Frustrated O(8) quantum rotors on the triangular lattice

Each site of the infinite triangular lattice has a unit vector n with 8 components, whose squared angular momentum L² has levels l(l + 6). A site has 6 neighbours.
H = ½ Σ L_i² + 3 Σ_⟨ij⟩ n_i·n_j.
Bound the ground-state energy per site, e.

Bounds are rounded outwards (lower ones down, upper ones up). Gaps come from the printed bounds.

Write the coupling as −9n·γn, where the matrix γ has −1/6 on bonds. Since (Σ n)² ≥ 0 on each triangle, −1 ≤ γ ≤ 1/2, and dropping L² gives e ≥ −9/2. Next give each bond the share |γ_ij| of its ends' kinetic energy. Its ground state is rotation invariant, and there it is |γ_ij| times the pendulum L² − 18 cos θ, with cos θ = −n_i·n_j, which is tridiagonal on the zonal harmonics C_l, since cos θ C_l = ((l + 6)C_(l+1) + l C_(l−1))/(2l + 6). Its off-diagonal entries are negative, so putting any positive numbers in place of the C_l bounds it by the least ratio of a row's value to its C_l. Successive ratios C_l/C_(l−1) = 0.261, 0.195, 0.153, 0.162, 1, 1, … give at least −4.699. The shares add up to ½ per site, so e ≥ −2.350.

Completing a square gives L_i² ≥ div F_i − F_i² for any tangent field F_i. For a matrix B = b(γ), let F_i be the part of (Bn)_i tangent to the sphere, and s = n_i·(Bn)_i. Then L_i² ≥ 7(B_ii − s) + s² − (Bn)_i², and s² − 7s ≥ −49/4. What is left of H is a quadratic form in unit vectors, which its extreme eigenvalue bounds, so
e ≥ (7/2) tr b − 49/8 − ½ max(b² + 18γ),
with the trace taken per site and the maximum over −1 ≤ γ ≤ 1/2. Closed walks give tr γ² = 6/6² = 1/6, tr γ³ = −12/6³ = −1/18, tr γ⁴ = 90/6⁴, tr γ⁵ = −360/6⁵ and tr γ⁶ = 2040/6⁶, while tr γ = 0.
b = 3.92 − 2.03γ has tr b = 3.92 and b² + 18γ = 15.3664 + 2.0848γ + 4.1209γ² ≤ 17.44, so e ≥ −1.125.
b = 3.93 − 2.38γ − 0.68γ² has tr b ≈ 3.81667 and b² + 18γ = 15.4449 − 0.7068γ + 0.3196γ² + 3.2368γ³ + 0.4624γ⁴ ≤ 15.605, so e ≥ −0.570.
b = 3.88 − 2.34γ − 0.82γ² − 0.35γ³ has tr b ≈ 3.76278 and b² + 18γ = 15.0544 − 0.1584γ − 0.8876γ² + 1.1216γ³ + 2.3104γ⁴ + 0.574γ⁵ + 0.1225γ⁶ ≤ 15.063, so e ≥ −0.487.
The spherical model's b = √(14.65 − 18γ) has tr b ≥ 3.7147 by Gauss quadrature, so e ≥ −0.449.

From above, independent rotors with |ψ|² = exp(κ cos θ), about axes that sum to zero on each triangle, have ⟨cos θ⟩ = m(κ) = I₄(κ)/I₃(κ) and energy (7/8)κm − (9/2)m². No κ that was tried goes below 0. Let |ψ|² be the distribution of the directions of Gaussian vectors, each component with covariance R = (9 + 7.9 − 18γ)^(−1/2). Their correlation ρ ≤ −0.07843 across bonds gives ⟨n_i·n_j⟩ = (1225π/4096)ρ ₂F₁(½, ½; 5; ρ²) ≤ −0.07371. The kinetic energy is ⅛ of the Fisher information under rotations, which forgetting the lengths can't raise. So it is at most 7(R_ii (R⁻¹)_ii − 1) ≤ 0.3057, and e ≤ 0.3057 − 9 × 0.07371 ≤ −0.357.

The table collects the lower bounds, by the degree of b. Gaps to −0.357 are relative to the best trial state's |e|, 0.357.
method | e ≥ | gap | seconds
single bonds | −2.350 | 558% | –
degree 1 | −1.125 | 215% | 0.006
degree 2 | −0.570 | 60% | 0.01
degree 3 | −0.487 | 36% | 0.01
degree 5 | −0.452 | 27% | 0.02
degree 8 | −0.449 | 26% | 0.05
square root | −0.449 | 26% | 0.1
So −0.449 ≤ e ≤ −0.357. Second-order perturbation theory gives −(3 × 9)/56 ≈ −0.482, below the proved floor.

With N components, the coupling scaled as N(N − 1), and the better lower bound's gap relative to the size of the upper bound:
N | factor | e ≥ (bonds) | e ≥ (square root) | e ≤ | state | gap
2 | 1/28 | −0.0898 | −0.0250 | −0.0091 | Gaussian | 175%
3 | 3/28 | −0.2626 | −0.0599 | −0.0317 | Gaussian | 89%
5 | 5/14 | −0.853 | −0.173 | −0.119 | Gaussian | 45%
9 | 9/7 | −3.015 | −0.570 | −0.465 | Gaussian | 23%
16 | 30/7 | −9.945 | −1.816 | −1.623 | Gaussian | 12%
32 | 124/7 | −40.80 | −7.30 | −6.90 | Gaussian | 5.8%